Bose–Bose mixture on the simple cubic lattice at filling 3/4 + 1/4

Each site of the infinite simple cubic lattice holds any number of bosons a and b, with n = n_a + n_b. A site has 6 neighbours.
H = −Σ_⟨ij⟩ K_ij + Σ u_i, with K_ij = a_i†a_j + b_i†b_j + h.c. and u = 2n_a(n_a − 1) + 2n_b(n_b − 1) − 2n_a n_b.
Bound e, the lowest energy per site at mean density ⟨n_a⟩ = 3/4 and ⟨n_b⟩ = 1/4.

Bounds are rounded outwards (lower ones down, upper ones up). Gaps come from the printed numbers.

Anderson's bound writes H as a sum of overlapping cluster Hamiltonians h, each at least its lowest level. A chemical potential handles the density: replacing u by v = u + 5.19n_a + 7.04n_b shifts e by 5.6525. Each h conserves N = Σ n, so small N can be diagonalized (levels at or near the minimum are rounded down, to certified floors). For the tail of large N, h is bounded by a sum of one-site floors, since ±K_ij ≤ n_i + n_j, and minimizing over the composition gives u ≥ ½n² − 2n. Of the coefficients of n_a and n_b, the lower is used for n.
A bond has h = −K₁₂ + (1/6)(v₁ + v₂). On |a, b⟩, |ab, 0⟩ (symmetrized) it is [1223/600, −2; −2, 1.705]. For N = 0…5 the lowest levels, with their (N_a, N_b), are 0, −0.1351 (1, 0), −0.1353 (1, 1), −0.135 (2, 1), 0.005 (2, 2), 0.156 (3, 2), and none is below 0.447 from there to N = 10. For whole n the floor is (1/12)n² − (281/600)n ≥ 0.44n − 59/24 on each end, so h ≥ 0.44N − 59/12, which is at least −0.0767 from N = 11 on. So e ≥ −5.6525 + 3 × (−0.1353) ≥ −6.059.

Trial states bound e from above. The best Gutzwiller product of one-site states that was found has probabilities P(0), P(1), … ≈ 0.337, 0.404, 0.194, 0.054, 0.010, 0.001, <0.001, … with |⟨a⟩| = 0.85 and |⟨b⟩| = 0.49. From its unrounded amplitudes, on-site energy 0.3674 and hopping −5.7927 give e ≤ −5.425. Products of clusters of 2 sites, holding 1/6 of the bonds, give −5.429.

In the table, a cluster's bonds first have equal weights within a class, each with its share of its ends. Then each u, n_a, n_b and bond gets its own weight. The chemical potential is optimized for every entry. Sectors up to the listed N are certified one by one, on symmetric states, which hold the lowest level by Perron–Frobenius. An asterisk means that the tail's floor is reached, so a higher N could do better. Gaps from the reweighted bounds to −5.429 are relative to T = 5.79, the size of the hopping energy in the cluster product.
clusters | sites | N ≤ | states in the largest sector | e ≥ (equal) | e ≥ (reweighted) | gap | seconds
bonds | 2 | 18 | 50 | −6.058 | −6.058 | 11% | 0.4
pairs of adjacent bonds | 3 | 27 | 6328 | −5.840 | −5.836 | 7.0% | 31
4-rings | 4 | 22 | 17003 | −5.828* | −5.828* | 6.9% | 27

Thus −5.828 ≤ e ≤ −5.429.

With the hopping scaled by s, using reweighted bonds:
s | e ≥ | Gutzwiller e ≤
1/4 | −1.679 | −1.306
1/2 | −3.106 | −2.593
3/4 | −4.575 | −3.989
5/4 | −7.547 | −6.881
3/2 | −9.040 | −8.349
2 | −12.030 | −11.304
As e is concave in s, the true hopping energy at s = 1 is at least (−12.03 + 5.429)/1 = −6.601 and at most (−5.429 + 1.679)/0.75 = −5.